Rotating before bounding: a cluster–Ising model on a square

Each site has a spin ½ with Pauli matrices X, Y, Z, and a string is a product of these. Enclose the lowest eigenvalue E₀ of
  H = −X₁Z₂Z₄ − Z₁X₂Z₃ − Z₂X₃Z₄ − Z₁Z₃X₄ − Y₁Y₂ − Y₁Y₄ − Y₂Y₃ − Y₃Y₄

Bounds, including intermediate ones, are rounded outwards (lower ones down, upper ones up). Percentages come from the rounded numbers as printed.

A sum Σ aP of mutually anticommuting strings squares to Σ a², so it is at least −√(Σ a²). Splitting the terms into such groups,
  −Y₁Y₂ − Z₁Z₃X₄ ≥ −√(1 + 1) = −√2
  −Z₁X₂Z₃ − Y₃Y₄ ≥ −√(1 + 1) = −√2
  −Y₂Y₃ − X₁Z₂Z₄ ≥ −√(1 + 1) = −√2
  −Z₂X₃Z₄ − Y₁Y₄ ≥ −√(1 + 1) = −√2
and E₀ ≥ −4√2 ≥ −5.6569.

A unitary U = exp(iθG/2) keeps the spectrum but changes this bound, so G and θ can be chosen to improve it. A string P that anticommutes with G becomes U†PU = cP + i·sPG, where c = cos θ and s = sin θ. G = X₁Y₂Z₃X₄ with c = 0.6, s = −0.8 sends
  −Z₂X₃Z₄ → −0.6Z₂X₃Z₄ + 0.8X₁X₂Y₃Y₄, −Z₁Z₃X₄ → −0.6Z₁Z₃X₄ − 0.8Y₁Y₂, −Y₁Y₂ → −0.6Y₁Y₂ + 0.8Z₁Z₃X₄, −Y₂Y₃ → −0.6Y₂Y₃ − 0.8X₁X₃X₄
and gives H′ = −X₁Z₂Z₄ − Z₁X₂Z₃ − 0.6Z₂X₃Z₄ + 0.8X₁X₂Y₃Y₄ + 0.2Z₁Z₃X₄ − 1.4Y₁Y₂ − Y₁Y₄ − 0.6Y₂Y₃ − 0.8X₁X₃X₄ − Y₃Y₄.
G = Z₁X₂X₃Y₄ with c = 0.6, s = −0.8 sends
  −X₁Z₂Z₄ → −0.6X₁Z₂Z₄ + 0.8Y₁Y₂X₃X₄, −Z₁X₂Z₃ → −0.6Z₁X₂Z₃ − 0.8Y₃Y₄, −Y₁Y₄ → −0.6Y₁Y₄ − 0.8X₁X₂X₃, −Y₃Y₄ → −0.6Y₃Y₄ + 0.8Z₁X₂Z₃
and gives H″ = −0.6X₁Z₂Z₄ + 0.8Y₁Y₂X₃X₄ + 0.2Z₁X₂Z₃ − 1.4Y₃Y₄ − 0.6Z₂X₃Z₄ + 0.8X₁X₂Y₃Y₄ + 0.2Z₁Z₃X₄ − 1.4Y₁Y₂ − 0.6Y₁Y₄ − 0.8X₁X₂X₃ − 0.6Y₂Y₃ − 0.8X₁X₃X₄.

Grouping again,
  −1.4Y₁Y₂ − 0.8X₁X₃X₄ − 0.6Z₂X₃Z₄ ≥ −1.721
  −0.8X₁X₂X₃ − 0.6X₁Z₂Z₄ − 1.4Y₃Y₄ ≥ −1.721
  0.2Z₁X₂Z₃ + 0.8Y₁Y₂X₃X₄ − 0.6Y₁Y₄ ≥ −1.02
  −0.6Y₂Y₃ + 0.2Z₁Z₃X₄ + 0.8X₁X₂Y₃Y₄ ≥ −1.02
so E₀ ≥ −5.482.

For an upper bound, use the original H and start from the state with Z₁X₂Z₃ = Z₁Z₃X₄ = X₁Z₂Z₄ = Z₂X₃Z₄ = 1. Apply U in turn for
  G = Z₁X₂X₃Y₄, c₁ = 15/17, s₁ = 8/17
  G = Y₁Z₂X₃X₄, c₂ = 15/17, s₂ = 8/17
  G = Z₁Y₂X₃X₄, c₃ = 4/5, s₃ = 3/5
  G = Y₁X₂X₃Z₄, c₄ = 12/13, s₄ = 5/13
Only products of the fixed strings have nonzero means in the starting state, so ⟨X₁Z₂Z₄⟩ = c₁c₃ = 12/17, ⟨Z₁X₂Z₃⟩ = c₁c₂ = 225/289, ⟨Z₂X₃Z₄⟩ = c₂c₄ − s₁s₂s₃s₄ = 2868/3757, ⟨Z₁Z₃X₄⟩ = c₃c₄ = 48/65, ⟨Y₁Y₂⟩ = s₁s₂s₃c₄ + c₂s₄ = 8679/18785, ⟨Y₁Y₄⟩ = s₂c₄ + s₁c₂s₃s₄ = 1992/3757, ⟨Y₂Y₃⟩ = s₃ = 3/5, ⟨Y₃Y₄⟩ = s₁ = 8/17. This gives ⟨H⟩ = −12/17 − 225/289 − 2868/3757 − 48/65 − 8679/18785 − 1992/3757 − 3/5 − 8/17 ≤ −5.0490.

Hence −5.482 ≤ E₀ ≤ −5.0490, a gap of 8.6% of the trial energy's depth below the spectrum's mean (at 0). Numerically (uncertified) E₀ ≈ −5.2263, so the lower bound has 59% of the slack.